Diamagnetism and the Landau bound combined

(a) A particle in the plane has H = Π² + V, where Π = p − A and ħ = 2m = 1. The field curl A is B = 2r² + 2, and V = 2r. Enclose its lowest energy E₀ over all angular momenta.
(b) As in (a), with B = 2r² + 6.

Bounds are rounded outwards (lower ones down, upper ones up). Gaps and percentages come from the rounded numbers as printed.

(a) As [Π₁, Π₂] = iB, Π² − B is a square. By the diamagnetic inequality also Π² ≥ div W − W² for any radial field W, with div W = W′ + W/r. Mixing them in shares θ and 1 − θ gives H ≥ U = V + θB + (1 − θ)(div W − W²).

θ = 1 has U = 2r² + 2r + 2, and so E₀ ≥ 2.

θ = 0 with W = 1 has
  U = 2r + (1/r − 1) = 2r − 1 + 1/r
  r(U − 9/5) = 2r² − 14r/5 + 1 = 2(r − 7/10)² + 1/50 ≥ 0
so E₀ ≥ 9/5 = 1.8.

θ = 2/3 with W = 2r + 1/2 has
  U = 2r + (2/3)(2r² + 2) + (1/3)(−4r² − 2r + 15/4 + 1/(2r)) = 4r/3 + 31/12 + 1/(6r)
  r(U − 7/2) = 4r²/3 − 11r/12 + 1/6 = (4/3)(r − 11/32)² + 7/768 ≥ 0
so E₀ ≥ 7/2 = 3.5.

Upper bound. Take A azimuthal, of size r³/2 + r. Radial states see the potential r⁶/4 + r⁴ + r² + 2r. The state ψ = e^(−a²r²/2) has ⟨rⁿ⁺²⟩/⟨rⁿ⟩ = (n + 2)/(2a²) and ⟨r⟩ = √π/(2a), and kinetic energy a². So ⟨H⟩ = a² + 3/(2a⁶) + 2/a⁴ + 1/a² + √π/a, which has a minimum near a = 1.50, and a = 3/2 gives E₀ ≤ 9/4 + 32/243 + 32/81 + 4/9 + 2√π/3 = 3131/972 + 2√π/3 < 4.403.

So 3.500 ≤ E₀ ≤ 4.403, a gap of 28% of ⟨Π²⟩ (3.18). Numerically (uncertified) E₀ ≈ 4.3853. On the same scale the lower bounds 2.000, 1.800 and 3.500 miss it by 75%, 81% and 28%, and the upper by 0.56%.

(b) θ = 1 has U = 2r² + 2r + 6, and so E₀ ≥ 6.

θ = 0 with W = 1 has
  U = 2r + (1/r − 1) = 2r − 1 + 1/r
  r(U − 9/5) = 2r² − 14r/5 + 1 = 2(r − 7/10)² + 1/50 ≥ 0
so E₀ ≥ 9/5 = 1.8.

θ = 9/10 with W = 4r + 1 has
  U = 2r + (9/10)(2r² + 6) + (1/10)(−16r² − 8r + 7 + 1/r) = r²/5 + 6r/5 + 61/10 + 1/(10r)
  r(U − 34/5) = r³/5 + 6r²/5 − 7r/10 + 1/10 = (r − 1/3)²(r/5 + 1/3) + (r − 1/4)² + 1/2160 ≥ 0
so E₀ ≥ 34/5 = 6.8.

Upper bound. Take A azimuthal, of size r³/2 + 3r. Radial states see the potential r⁶/4 + 3r⁴ + 9r² + 2r. The state ψ = e^(−a²r²/2) has ⟨rⁿ⁺²⟩/⟨rⁿ⟩ = (n + 2)/(2a²) and ⟨r⟩ = √π/(2a), and kinetic energy a². So ⟨H⟩ = a² + 3/(2a⁶) + 6/a⁴ + 9/a² + √π/a, which has a minimum near a = 1.94, and a = 2 gives E₀ ≤ 4 + 3/128 + 3/8 + 9/4 + √π/2 = 851/128 + √π/2 < 7.535.

So 6.800 ≤ E₀ ≤ 7.535, a gap of 11% of ⟨Π²⟩ (6.60). Numerically (uncertified) E₀ ≈ 7.5157. On the same scale the lower bounds 6.000, 1.800 and 6.800 miss it by 23%, 87% and 11%, and the upper by 0.29%.